Ground-state bootstrap of coupled anharmonic modes

On the whole of ℝ³, with ħ = 1, H = ½(p_x² + p_y² + p_z²) + V and
  V = 2x² + 0.25x⁴ + 0.5y² + 0.5y⁴ + z² + z⁴ + 0.1x³z + 2xyz.
Bound the ground energy E₀ on both sides.

Bounds, including derived ones, are rounded outwards (lower ones down, upper ones up). Widths, growth factors and percentages come from the printed numbers, and keep two significant digits.

The ground state is invariant under (x, z) → (−x, −z). The partial derivatives of V are
  V_x = x³ + 0.3x²z + 2yz + 4x
  V_y = 2y³ + 2xz + y
  V_z = 0.1x³ + 4z³ + 2xy + 2z
Stationarity, ⟨[H, O]⟩ = 0, gives
  O = xp_x: ⟨p_x²⟩ = ⟨x⁴⟩ + 0.3⟨x³z⟩ + 2⟨xyz⟩ + 4⟨x²⟩
  O = yp_y: ⟨p_y²⟩ = 2⟨y⁴⟩ + 2⟨xyz⟩ + ⟨y²⟩
  O = zp_z: ⟨p_z²⟩ = 0.1⟨x³z⟩ + 4⟨z⁴⟩ + 2⟨xyz⟩ + 2⟨z²⟩
  O = p_y: 2⟨y³⟩ + 2⟨xz⟩ + ⟨y⟩ = 0
  O = xp_z − zp_x: 0.1⟨x⁴⟩ − ⟨x³z⟩ − 0.3⟨x²z²⟩ + 4⟨xz³⟩ + 2⟨x²y⟩ − 2⟨yz²⟩ − 2⟨xz⟩ = 0
So E₀ = ⟨ε⟩, with ε = 0.75x⁴ + 0.3x³z + 1.5y⁴ + 3z⁴ + 5xyz + 4x² + y² + 2z².

Every state has ⟨O†O⟩ ≥ 0, and the ground state also has ⟨O†[H, O]⟩ ≥ 0, as O cannot lower its energy. For O = ∂_x + W, with a polynomial W, these are ⟨P⟩ ≥ 0 and ⟨N⟩ ≥ 0, where
  P = xV_x + W² − W_x, N = ½V_xx − 2WV_x + 0.5|∇W|², and likewise in the other variables.

From below:
  O = ∂_x + 2x − 0.1xy + 0.4yz: P₁ = x⁴ + 0.3x³z + 0.01x²y² − 0.08xy²z + 0.16y²z² − 0.4x²y + 3.6xyz + 8x² + 0.1y − 2
  O = ∂_y + 1.3y + 0.1x² + 0.4xz: P₂ = 0.01x⁴ + 0.08x³z + 0.16x²z² + 2y⁴ + 0.26x²y + 3.04xyz + 2.69y² − 1.3
  O = ∂_z + 1.8z + 0.4xy: P₃ = 0.1x³z + 0.16x²y² + 4z⁴ + 3.44xyz + 5.24z² − 1.8
  ε − 0.5P₁ − 0.5P₂ − 0.5P₃ = 0.245x⁴ + 0.06x³z − 0.085x²y² − 0.08x²z² + 0.04xy²z + 0.5y⁴ − 0.08y²z² + z⁴ + 0.07x²y − 0.04xyz − 0.345y² − 0.62z² − 0.05y + 2.55
This equals 2.34 + vᵀGv, where the positive pivots of G's Gaussian elimination show that it is a sum of squares:
  v = (z², y², xz, x², y, 1), G = [1, −0.04, 0, −0.07, 0, −0.31; −0.04, 0.5, 0.02, −0.0425, 0, −0.19; 0, 0.02, 0.06, 0.03, −0.02, 0; −0.07, −0.0425, 0.03, 0.245, 0.035, 0; 0, 0, −0.02, 0.035, 0.035, −0.025; −0.31, −0.19, 0, 0, −0.025, 0.21], pivots ≈ 1.0, 0.50, 0.059, 0.22, 0.019, 0.013
Hence E₀ ≥ 2.34.

From above:
  O = ∂_x + 2.3x: N₄ = −4.6x⁴ − 1.38x³z − 9.2xyz − 16.9x² + 0.3xz + 4.645
  O = ∂_y + 2.4y: N₅ = −9.6y⁴ − 9.6xyz − 1.8y² + 3.38
  O = ∂_z + 3z: N₆ = −0.6x³z − 24z⁴ − 12xyz − 6z² + 5.5
  −ε − 0.27N₄ − 0.23N₅ − 0.19N₆ = 0.492x⁴ + 0.1866x³z + 0.708y⁴ + 1.56z⁴ + 1.972xyz + 0.563x² − 0.081xz − 0.586y² − 0.86z² − 3.07655
This equals −3.66 + Σ vᵀGv:
  v = (z², y², xz, x², 1), G = [1.56, −0.5, 0, −0.02, −0.43; −0.5, 0.708, 0, 0, −0.293; 0, 0, 0.04, 0.0933, −0.0405; −0.02, 0, 0.0933, 0.492, −0.2085; −0.43, −0.293, −0.0405, −0.2085, 0.58345], pivots ≈ 1.6, 0.55, 0.040, 0.27, 0.028
  v = (yz, x), G = [1, 0.986; 0.986, 0.98], pivots ≈ 1.0, 0.0078
Hence E₀ ≤ 3.66.

Give weight 1 to x, y and z and weight 2 to each momentum. Both conditions, for all O up to a total weight, and stationarity, for products of two such O, form a semidefinite program in the moments. Its least and greatest ⟨H⟩ bound E₀, and its duals are checked exactly. The width between the bounds is relative to the zero-point energy, E₀ − min V ≈ 2.65.

constraints | free moments | lower | upper | width | seconds
⟨V⟩ with position moments only | 18 | −0.0001 | none | — | 0.02
weight 2, without ⟨O†[H, O]⟩ ≥ 0 | 16 | 2.38 | none | — | 0.03
weight 2 (13 operators) | 24 | 2.38 | 3.35 | 0.37 | 0.05
weight 3 (32 operators) | 68 | 2.6515 | 2.679 | 0.010 | 0.3
weight 4 (71 operators) | 135 | 2.653533 | 2.65378 | 9.3×10⁻⁵ | 3
weight 5 (140 operators) | 274 | 2.65354460 | 2.65354483 | 8.7×10⁻⁸ | 54

Trial states give E₀ ≤ 2.666 (Hartree product) and E₀ ≤ 2.65354463 (24 oscillator states a variable). The bootstrap's upper bound passes the first at weight 4.

With constraints left out at weight 3, each bound's distance from the opposite end of the best interval, [2.65354460, 2.65354463], grows by the factor in brackets:

restriction | lower | upper
no O above weight 2 mixes variables | 2.6503 (×1.6) | 2.739 (×3.4)
⟨O†O⟩ only without momenta | 1.40 (×610) | 3.13 (×19)
no O of weight 3 acts on x | 2.616 (×18) | 2.76 (×4.2)
no O of weight 3 acts on y | 2.54 (×56) | 2.93 (×11)
no O of weight 3 acts on z | 2.52 (×65) | 2.96 (×12)

The same constraints bound other means. The further columns are uncertified.

mean of | certified at weight 3 | a loose optimum at weight 2, without ⟨O†[H, O]⟩ ≥ 0 | Hartree product state
y | [−0.005, 0.008] | 0.00073 | 0 within 10⁻⁴
x² | [0.2338, 0.2364] | 0.2500 | 0.23
y² | [0.302, 0.315] | 0.39 | 0.31
z² | [0.2318, 0.2392] | 0.29 | 0.23
x²y² | [0.0715, 0.0794] | 0.098 | 0.071
y²z² | [0.070, 0.084] | 0.11 | 0.071
xz | [−0.0036, −0.0004] | −0.0018 | 0 within 10⁻⁴
x⁴ | [0.1605, 0.1665] | 0.06404 | 0.16
p_x² | [1.0743, 1.0775] | 1.02 | 1.08

The loose optimum has ⟨x⁴⟩/⟨x²⟩² = 1.02, while the true ratio is in [2.87, 3.05]. The variance of x is at least 0.233, so the dipole sum rule makes its polarizability at least 4 × 0.233² ≥ 0.217. A Gaussian with variances 0.23, 0.3 and 0.23 gives E₀ ≤ 2.6770, above the best upper bound by 0.89% of the zero-point energy.